Stability against breakup of a negative biexciton with hole mass 1 and electron masses 5, 5 and 1.5 in a plane

Five point charges move in a continuous plane, with H = Σ pᵢ²/2mᵢ + Σᵢ<ⱼ qᵢqⱼ/rᵢⱼ and ħ = 1. Particles 1 to 5 have charges −1, −1, −1, +1, +1 and masses 5, 5, 1.5, 1, 1. E is the bottom of the spectrum, at zero total momentum, with identical particles symmetric in space. Labels such as 14 name groups of particles. Is there a bound state, and by how much?

All bounds are rounded outwards (lower ones down, upper ones up). Percentages come from the printed numbers and, except the first trial function's, are rounded down.

By the HVZ theorem the continuum starts at the lowest breakup into two fragments. A trial energy proves binding only against lower bounds on those. A fragment with no attraction counts as 0, and a pair with attraction −g/r and ν = 1/mᵢ + 1/mⱼ has −2g²/ν. Triples are bounded below by a verified local energy (Barta) or by their pairs, and quadruples by a splitting into triples. Upper bounds come from Gaussians or from their own breakups. Rounded outwards:
14, 15, 24, 25: g = 1, ν = 1.2, energy [−1.6667, −1.6666]
34, 35: g = 1, ν = 5/3, energy −1.2
124, 125: [−1.9795, −1.9627], at least 17% below its pair 14
134, 135, 234, 235: [−1.7292, −1.7174], at least 3.0% below its pair 14
145, 245: [−1.8700, −1.8573], at least 11% below its pair 14
345: [−1.3510, −1.3397], at least 11% below its pair 34
1234, 1235: [−2.3630, −1.9627]
1245: [−4.5625, −3.7741]
1345, 2345: [−3.9395, −3.1796]

The breakups, up to symmetry, are:
fragments | their charges | energy
1245 + 3 | 0, −1 | [−4.5625, −3.7741]
134 + 25 | −1, 0 | [−3.3959, −3.3840]
1345 + 2 | 0, −1 | [−3.9395, −3.1796]
124 + 35 | −1, 0 | [−3.1795, −3.1627]
1234 + 5 | −2, +1 | [−2.3630, −1.9627]
145 + 23 | +1, −2 | [−1.8700, −1.8573]
345 + 12 | +1, −2 | [−1.3510, −1.3397]
123 + 45 | −3, +2 | 0
The threshold is in [−4.5625, −3.7741].

A first trial function is exp(−Σ aᵢⱼrᵢⱼ²), with a₁₄ = a₁₅ = a₂₄ = a₂₅ = 0.47, a₃₄ = a₃₅ = 0.0038 and the rest zero. Its kinetic energy is Σaν ≈ (4 × 0.47 × 1.2 + 2 × 0.0038 × 5/3) ≈ 2.27. Each ⟨1/r⟩ is √(2π/Ω), where Ω is the pair's resistance in a network of conductances aᵢⱼ: Ω₁₂ = 2.128, Ω₁₃ = Ω₂₃ = 132.6, Ω₁₄ = Ω₁₅ = Ω₂₄ = Ω₂₅ = 1.594, Ω₃₄ = Ω₃₅ = 132.1, Ω₄₅ = 2.119. The potential energy is 1.718 + 2 × 0.2177 − 4 × 1.985 − 2 × 0.2181 + 1.722 ≈ −4.50. The total, about −2.23, is 51% short of −4.5625.

Sums of such Gaussians, symmetrized and with every aᵢⱼ locally optimized as a random search adds terms, under a growing cap on their widths, give in ball arithmetic the upper bounds U. Margins are relative, and rounded down.
Gaussians | U | margin below −4.5625 | below −3.7741 (no proof) | seconds
1 | −3.05 | −33.2% | −19.2% | 0.08
4 | −3.63 | −20.5% | −3.82% | 0.4
12 | −3.82 | −16.3% | 1.21% | 1.0
35 | −3.9137 | −14.3% | 3.69% | 2.7
100 | −3.9313 | −13.9% | 4.16% | 8.5
300 | −3.9343 | −13.8% | 4.24% | 41

The best U is 0.16 below the fragments' own upper bound, but two upper bounds prove nothing. Binding stays unproved until 1245 + 3 and 1345 + 2 can be shown to lie above −3.9343. A separate splitting of H into triples gives E ≥ −5.921, so the binding energy is at most 2.15.

In the last trial state (⟨1/r⟩ is rounded so as to raise the energy, and ⟨r⟩ is uncertified):
pairs | qᵢqⱼ | ⟨1/r⟩ | ⟨r⟩ | ⟨r⟩ of the pair alone
12 | +1 | 1.4602 | 0.942 | –
13, 23 | +1 | 0.95034 | 1.58 | –
14, 15, 24, 25 | −1 | 2.4907 | 0.814 | 0.600
34, 35 | −1 | 1.3731 | 1.46 | 0.833
45 | +1 | 1.4798 | 1.06 | –